Weighted clusters for the SU(4) Heisenberg model on the bilayer dice lattice, J = (1, 1, 1)

SU(4) spins, each with four colours, sit on the infinite bilayer dice lattice. Its 2D cell has six sites (A1, A2, B1 to B4), and B2(1,0) is B2 shifted by (1,0) cells. Each cell's 15 bonds form three symmetry classes:
class 1, J₁ = 1: A1–B2, A1–B2(1,0), A1–B2(0,1), A1–B3, A1–B3(−1,0), A1–B3(0,−1), A2–B1, A2–B1(1,0), A2–B1(0,1), A2–B4, A2–B4(−1,0), A2–B4(0,−1) (in a layer, making separate nets)
class 2, J₂ = 1: B1–B2, B3–B4 (rungs, making dimers)
class 3, J₃ = 1: A1–A2 (rungs, making dimers)
H = Σ J Pᵢⱼ counts each bond once. Pᵢⱼ swaps two sites' colours. Bound the ground-state energy per site, e.

Bounds are rounded outwards (lower ones down, upper ones up). Gaps and percentages come from the printed numbers.

Let p₁, p₂, p₃ be the means of ⟨P⟩ over each class. Then e = 2p₁ + (1/3)p₂ + (1/6)p₃. The contents of Young diagrams with at most four rows show p₂ ≥ −1 on a bond, 6p₁ ≥ −3 on a six-arm star (A1, B2, B3, B2(1,0), B2(0,1), B3(−1,0), B3(0,−1)) and 6p₁ + p₃ ≥ −3 on a seven-arm star (A1, A2, B2, B3, B2(1,0), B2(0,1), B3(−1,0), B3(0,−1)). Multiplying by 1/3, 1/6 and 1/6 and summing gives e ≥ −1.3334.

Any state bounds e from above. These repeat a unit along the given cell vectors, perhaps with commuting or disjoint gates on top, so that interval arithmetic can evaluate them on the infinite lattice.
optimized unit | repeated by | e ≤
six unentangled spins | (1,0) (0,1) | 10⁻⁶
three 8-site clusters | (2,−4) (1,0) | −0.6821
three 8-site clusters joined by eight 2-site gates | (2,−4) (1,0) | −0.7269

For Anderson's cluster bound, spread one cell's total couplings, 12 for p₁, 2 for p₂ and 1 for p₃, over the matching terms in a cluster, to make an operator W. Averaged over its symmetry copies, ⟨W⟩ = 6e in the ground state, so e ≥ λ/6 for its lowest eigenvalue λ. The weights can be tuned, and other terms added with weights that cancel over equivalent places, since neither changes that average. These are four of 24 clusters tried with tuned weights, each the best trade-off of bound and simplicity in its size range, except III, picked as a weaker contrast:
I, B1 with its four neighbours and one further site: B1, A2, B2, A2(−1,0), A2(0,−1), A1
II, A1 with six of its seven neighbours and one further site: A1, B2, B3(−1,0), B3(0,−1), B2(1,0), B2(0,1), A2, B1
III, a square with four of its 14 neighbours: A1, A2, B1, B2, B1(1,0), B1(0,1), B2(1,0), B2(0,1)
IV, A1 with its seven neighbours and one further site: A1, B2, B3(−1,0), B3(0,−1), B3, B2(1,0), B2(0,1), A2, B1

The table has certified lower bounds on e, with the number of free weights in brackets. The gap is from a row's best bound to the best trial state's energy, relative to 1.3519, that state's depth below the infinite-temperature energy 0.625.
cluster | sites | bonds by class | equal weights | tuned weights | added pair terms | added three-site terms | gap | seconds
I | 6 | 4+1+1 | −1.9489 | −1.9467 (2) | −1.9376 (5) | −1.9368 (11) | 89% | 0.2
II | 8 | 6+1+1 | −1.6117 | −1.4074 (3) | −1.3874 (9) | −1.3800 (24) | 48% | 0.8
III | 8 | 6+3+1 | −1.9509 | none free | none free | none free | 91% | 0.1
IV | 9 | 7+1+1 | −1.4302 | −1.2486 (4) | −1.2238 (14) | not run | 37% | 1
On IV, tuned weights close 26% of the gap from −1.4302 and added pair terms 3.5%. The 6 sites of I beat the 8 of III by 0.0141.

Number the sites of IV from 1 to 9. Each row's terms share its weight evenly.
for | terms | equal weight | mean in a ground state of that W | tuned weight
p₁ | 1–2 | 12/7 | −0.127 | 3.11
p₁ | 1–3, 1–4 | 24/7 | −0.472 | 3.54
p₁ | 1–5 | 12/7 | −0.576 | 1.77
p₁ | 1–6, 1–7 | 24/7 | −0.628 | 3.54
p₁ | 8–9 | 12/7 | −0.993 | 0.04
p₂ | 2–9 | 2 | −0.971 | 2
p₃ | 1–8 | 1 | 0.040 | 1
Equal weights let p₁ be −0.993 on 8–9 but −0.127 on the equivalent 1–2. Tuning gives these two terms the weights 0.040 and 3.1, and both means become −0.474 in a mixture of the tuned W's lowest states. For the Young diagrams [3,3,2,1], [4,2,2,1], [5,2,1,1], [4,3,1,1], [6,1,1,1], W's lowest levels are −7.4917, −7.4913, −7.4887, −7.4720, −7.4240, and no other sector goes below the least of them. With these rounded weights, interval Cholesky factorization proves W ≥ −7.4918, so e ≥ −1.2487. The table's −1.2486 comes from a separate certificate, with the weights tuned to seven decimals.

That optimum still tells apart operators that the lattice makes equivalent. Added terms equalize the set below, the best of up to four tried, using four of the ten further free weights.
added terms | mean beforehand | weight
P on 1–9 | 0.112 | 0.003
P on 2–8 | −0.364 | −0.326
P on 3–8, 4–8 | 0.456 | 0.129
P on 5–8 | 0.464 | 0.065
P on 6–8, 7–8 | 0.457 | 0.129
The seven earlier weights are now 2.678, 3.502, 1.751, 3.502, 0.567, 2, 1. With this rounding, W ≥ −7.3538, so e ≥ −1.2257, a gain of 0.023. The table's −1.2238 comes from a separate certificate, with all 14 free weights tuned to seven decimals.

The best lower bound is the table's entry for IV with added pair terms, whose certificate isn't printed. So −1.2238 ≤ e ≤ −0.7269, which is 0.7269 to 1.2238 below the unentangled state's 0.
uncertified mean | optimum of cluster IV | best trial state | difference × coefficient in e
p₁ | −0.4680 | −0.1363 | 0.6634
p₂ | −0.8377 | −0.9300 | −0.0308
p₃ | −0.0511 | −0.8667 | −0.1359
The last column adds up to 0.4967, which differs from cluster IV's gap of 0.4969 owing to rounding.

Retuning cluster II, without added terms, at other values of J₂ gives these bounds, beside its uncertified means:
J₂ | e ≥ | p₁ | p₂ | p₃
0.25 | −1.2221 | −0.59 | −0.59 | 0.03
0.5 | −1.2769 | −0.58 | −0.71 | 0.02
0.75 | −1.3395 | −0.57 | −0.79 | 0.02
1.25 | −1.4789 | −0.56 | −0.87 | 0.002
1.5 | −1.5529 | −0.55 | −0.90 | −0.003
2 | −1.7056 | −0.54 | −0.93 | −0.01